Temple and Schur bounds for Fe₄ as an open chain of 4

Sites 1, 3 are Fe³⁺ (s = 5/2); sites 2, 4 are Fe²⁺ (s = 2). H = Σ J Sᵢ·Sⱼ over 3 bonds (model values, cm⁻¹):
J = 8 on 2–3, 3–4
J = 4 on 1–2
Bound E(S), the lowest energy of total spin S, and find the ground state's spin.

Bounds are rounded outwards (lower ones down, upper ones up), and the squared elements w and the terms of Schur's sum are rounded up. Errors and differences come from the printed numbers.

With S(…) summing spins, H is H₀ = 8 S(2,4)·S₃ plus V = 4 S₁·S₂. If S(2,4) and S(2,3,4) have spins a and b, H₀ has Kambe's levels ε = −4 a(a+1) + 4 b(b+1) − 35. Also 4 S₁·S₂ ≥ −4×2×(5/2 + 1) = −28.

By Weyl, a sector's nth level is at least its nth ε − 28; ρ is this bound for n = 2. Its first Kambe state has ⟨H⟩ = η ≥ E, where each bond of V adds J × projection factors × the dot product of the groups it joins. V's squared elements w to other states follow from 6j symbols, and only nonzero ones are listed. Temple gives E ≥ η − Σw/(ρ − η) if η < ρ. The Schur complement gives E ≥ L if L < ρ and Σ w/(ε − 28 − L) ≤ η − L.

S = 1, 13 multiplets: (a, b) = (4, 3/2) at ε = −100, (4, 5/2) at −80, (3, 3/2) at −68, (4, 7/2) at −52, …
  η = −100 + 4×(−21/4) = −121, and ρ = −108.
  To (4, 5/2) at −80: w = 4²×7/6 < 18.6667
  To (3, 3/2) at −68: w = 4²×189/80 = 37.8
  To (3, 5/2) at −48: w = 4²×1/30 < 0.533334
  Temple: E ≥ −121 − 57.000034/13 ≥ −125.39.
  Schur: L = −123.58 works, as 18.6667/15.58 + 37.8/27.58 + 0.533334/47.58 ≤ 1.19812 + 1.37056 + 0.01121 = 2.57989 ≤ 2.58.

S = 2, 18 multiplets: (a, b) = (4, 3/2) at ε = −100, (3, 1/2) at −80, (4, 5/2) at −80, (3, 3/2) at −68, …
  η = −100 + 4×(−13/4) = −113, and ρ = −108.
  To (3, 1/2) at −80: w = 4²×3 = 48
  To (4, 5/2) at −80: w = 4²×3 = 48
  To (3, 3/2) at −68: w = 4²×507/560 < 14.49
  To (3, 5/2) at −48: w = 4²×3/35 < 1.372
  Temple: E ≥ −113 − 111.862/5 ≥ −135.38, worse than Weyl's −128.
  Schur: L = −121 works, as 48/13 + 48/13 + 14.49/25 + 1.372/45 ≤ 3.693 + 3.693 + 0.58 + 0.031 = 7.997 ≤ 8.

S = 3, 20 multiplets: (a, b) = (4, 3/2) at ε = −100, (3, 1/2) at −80, (4, 5/2) at −80, (3, 3/2) at −68, …
  η = −100 + 4×(−1/4) = −101, and ρ = −108.
  To (3, 1/2) at −80: w = 4²×30/7 < 68.58
  To (4, 5/2) at −80: w = 4²×9/2 = 72
  To (3, 3/2) at −68: w = 4²×3/560 < 0.08572
  To (3, 5/2) at −48: w = 4²×9/70 < 2.058
  Temple fails, as η ≥ ρ.
  Schur: L = −116.89 works, as 68.58/8.89 + 72/8.89 + 0.08572/20.89 + 2.058/40.89 ≤ 7.715 + 8.099 + 0.005 + 0.051 = 15.87 ≤ 15.89.

S = 4, 19 multiplets: (a, b) = (4, 3/2) at ε = −100, (4, 5/2) at −80, (3, 3/2) at −68, (4, 7/2) at −52, …
  η = −100 + 4×(15/4) = −85, and ρ = −108.
  To (4, 5/2) at −80: w = 4²×25/6 < 66.67
  To (3, 3/2) at −68: w = 4²×135/112 < 19.29
  To (3, 5/2) at −48: w = 4²×5/42 < 1.905
  Temple fails, as η ≥ ρ.
  Schur: L = −110.74 works, as 66.67/2.74 + 19.29/14.74 + 1.905/34.74 ≤ 24.333 + 1.309 + 0.055 = 25.697 ≤ 25.74.

Diagonalization certifies −122.54305 ≤ E(1) ≤ −122.54304. Errors from that upper end, relative to η − E ≈ −121 + 122.54304 = 1.54304, with Schur and Ritz keeping the lowest Kambe states exactly:
  Weyl: ≥ −128 (354%)
  Temple: ≥ −125.39 (185%)
  1 state: ≥ −123.58 (67%), ≤ −121 (100%)
  2 states: ≥ −122.95 (26%), ≤ −121.77 (50%)
  3 states: ≥ −122.592 (3.2%), ≤ −122.43 (7.3%)
  5 states: ≥ −122.554 (0.71%), ≤ −122.519 (1.6%)
  9 states: ≥ −122.54311 (<0.01%), ≤ −122.54284 (0.013%)
Second-order perturbation theory, −121 − 18.6667/20 − 37.8/32 − 0.533334/52 ≈ −123.12, is too low by 37% of η − E.

For other spins Weyl gives E(0) ≥ −108 from (4, 5/2), E(5) ≥ −108 from (4, 5/2), E(6) ≥ −80 from (4, 7/2), and no less for the rest. So S = 1 is lowest, by between −121 + 122.54304 = 1.54304 and −113 + 122.54305 = 9.54305 cm⁻¹.